Bounds on the lowest ²Σ⁺ level of three electrons on charges 3/2, 1/2, 1/2 and 1/2 (line, R = 2.5 bohr)

Three electrons move in the continuum around fixed point charges: X(1), X(2), X(3) and X(4) lie on a line in that order, with spacing R, where R = 2.5. In atomic units Ĥ = h₁ + h₂ + h₃ + 1/r₁₂ + 1/r₁₃ + 1/r₂₃, with h = −∇²/2 − (3/2)/r_X(1) − (1/2)/r_X(2) − (1/2)/r_X(3) − (1/2)/r_X(4). Energies omit the Coulomb energy among the centres, 2·(1/4)/2.5 + (3/4)/2.5 + (1/4)/5 + (3/4)/5 + (3/4)/7.5 = 0.8. The point group is C∞v, of whose rotations about the z axis only multiples of 45° are used to sort the states. In the sector ²Σ⁺ (totally symmetric), the levels are E₀ ≤ E₁ ≤ …, with each multiplet counted once. Enclose E₀.

Bounds are rounded outwards (lower ones and ρ down, upper ones up). Percentage gaps come from the printed numbers.

The states of h below −0.232 are counted by the eigenvalues above 1 of its Birman–Schwinger kernel. Expanding that in 1540 Sturmians, with a bound on the rest, shows that eigenvalue number 26 is at most 0.99, so there are only 25: 9×σ + 5×π + 2×δ + φ. Gaussian orbitals |i⟩ approximate those, and 4×σ + 2×π more allow for correlation. Bounds on their residuals prove h ≥ Σ eᵢ|i⟩⟨i| − 0.232(1 − P), where P projects on all 33. These are the main ones used below, with their radius about the centre of charge, their mean inverse distance from each kind of centre (which shows where they sit) and their e:

orbital | √⟨r²⟩ | ⟨1/r_X(1)⟩ | ⟨1/r_X(2)⟩ | ⟨1/r_X(3)⟩ | ⟨1/r_X(4)⟩ | e
1σ | 2.66 | 1.48 | 0.42 | 0.21 | 0.14 | −1.4990
2σ | 2.37 | 0.38 | 0.68 | 0.50 | 0.25 | −0.8672
3σ | 3.89 | 0.28 | 0.39 | 0.52 | 0.46 | −0.6557
1π | 3.48 | 0.40 | 0.35 | 0.23 | 0.15 | −0.6081
4σ | 4.9 | 0.41 | 0.25 | 0.16 | 0.12 | −0.5235
5σ | 5.1 | 0.24 | 0.29 | 0.36 | 0.37 | −0.4417
1δ | 5.3 | 0.22 | 0.23 | 0.19 | 0.14 | −0.3628
1φ | 7.7 | 0.15 | 0.15 | 0.14 | 0.12 | −0.2387

Without repulsion a configuration has its bare energy, the sum of its e. Bazley's projection restores part of the repulsion: by Cauchy–Schwarz, 1/r₁₂ is at least the operator that is (Q r₁₂ Q)⁻¹ on a set Q of orbital pairs and 0 elsewhere. One use of it is to split Ĥ into pairs, as half the sum of hᵢ + hⱼ + 2/rᵢⱼ. Each term is then above −1.896 (³Σ⁺) as a triplet and −1.902 (¹Σ⁺) as a singlet. That gives (3/4)(−1.896 − 1.902) ≥ −2.849 for doublets, which have on average 3/2 pairs of each kind. With the three projected repulsions kept together, a state with an electron outside P is only known to lie above the other two electrons' bound plus that electron's −0.232. That is a ceiling on the bounds, at −2.273 − 0.232 = −2.505 for doublets. With all pairs in Q, the sectors with the lowest bounds are:

sector | lowest configuration | bare | configurations | E₀ ≥
²Σ⁺ | (1σ)² 2σ | −1.4990 − 1.4990 − 0.8672 = −3.8652 | 1558 | −2.653
²Π | (1σ)² 1π | −1.4990 − 1.4990 − 0.6081 = −3.6061 | 2076 | ceiling
²Δ | (1σ)² 1δ | −1.4990 − 1.4990 − 0.3628 = −3.3608 | 1436 | ceiling
²Φ | (1σ)² 1φ | −1.4990 − 1.4990 − 0.2387 = −3.2367 | 916 | ceiling
²Σ⁻ | 1σ (1π)² | −1.4990 − 0.6081 − 0.6081 = −2.7152 | 830 | ceiling

The next bare energies in ²Σ⁺ are (1σ)² 3σ at −3.6537, (1σ)² 4σ at −3.5215 and (1σ)² 5σ at −3.4397. With Q limited to pairs of the lowest orbitals (43 s in all), the ceiling and the first two levels' bounds are:

orbitals | ²Σ⁺ ceiling | E₀ ≥ | E₁ ≥
2 | −2.556 | −2.980 | −2.847
3 | −2.554 | −2.846 | −2.764
5 | −2.552 | −2.844 | −2.762
8 | −2.544 | −2.753 | −2.698
12 | −2.541 | −2.692 | −2.625
18 | −2.538 | −2.690 | −2.554
25 | −2.538 | −2.689 | ceiling
29 | −2.533 | −2.683 | ceiling
33 | −2.505 | −2.653 | ceiling

For a normalized ψ of K symmetrized correlated Gaussians, λ = ⟨Ĥ⟩ is an upper bound and r = (Ĥ − λ)ψ is the residual. If λ < ρ ≤ E₁, then (Ĥ − E₀)(Ĥ − ρ) ≥ 0, which gives Temple's E₀ ≥ λ − ‖r‖²/(ρ − λ). Even with half its kinetic energy, h is certified to stay above −3. So with T the electrons' kinetic energy and any s > 0, Ĥ + c ≥ (T + s)/2 for c = 9 + s/2. Dividing the product by Ĥ + c discounts the residual's short wavelengths, and gives the weighted bound E₀ ≥ λ − μ(ρ + c)/(ρ − λ) for a certified μ ≥ 2⟨r|(T + s)⁻¹|r⟩. Both norms are rounded up far enough to cover the rounding of λ.

²Σ⁺ has ρ = −2.505, s = 2 and c = 10:

K | λ | ‖r‖² | μ | Temple's bound | weighted bound | seconds
4 | −2.555 | 1.46 | 0.0649 | −31.8 | −12.284 | 0.3
8 | −2.582 | 1.15 | 0.0312 | −17.6 | −5.619 | 0.7
16 | −2.598 | 0.781 | 0.0145 | −11.00 | −3.767 | 1.7
32 | −2.604 | 0.420 | 0.00578 | −6.85 | −3.042 | 4.6
64 | −2.606 | 0.308 | 0.00186 | −5.66 | −2.745 | 16
128 | −2.6075 | 0.161 | 0.000455 | −4.18 | −2.6408 | 58
256 | −2.60767 | 0.0771 | 0.000107 | −3.359 | −2.61549 | 200

In the last row ρ − λ = 0.10267, so the weighted bound subtracts 0.000107·7.495/0.10267 ≤ 0.00782.

Here are the lower bounds together. In brackets is each one's gap to the best upper bound, relative to the ionization energy (the ion's ground energy, from a separate trial function, less this level's upper bound: −2.237 + 2.607 = 0.370 for ²Σ⁺).

method | ²Σ⁺
bare | −3.8652 (340%)
pairs | −2.849 (65%)
Bazley, 33 orbitals | −2.653 (12%)
Temple | −3.359 (203%)
weighted | −2.61549 (2.1%)
E₀ ∈ | [−2.61549, −2.60767]

The lowest doublet is ²Σ⁺, as the same methods give at least −2.505 in every other sector. The last trial functions have these means, which are not bounds (Σ runs over the electrons or their pairs, and equivalent centres are averaged):

state | kinetic energy | r₁₂ | Σ1/rᵢⱼ | Σ1/r_X(1) | Σ1/r_X(2) | Σ1/r_X(3) | Σ1/r_X(4)
²Σ⁺ | 1.704 | 4.75 | 0.998 | 2.542 | 1.191 | 1.022 | 0.779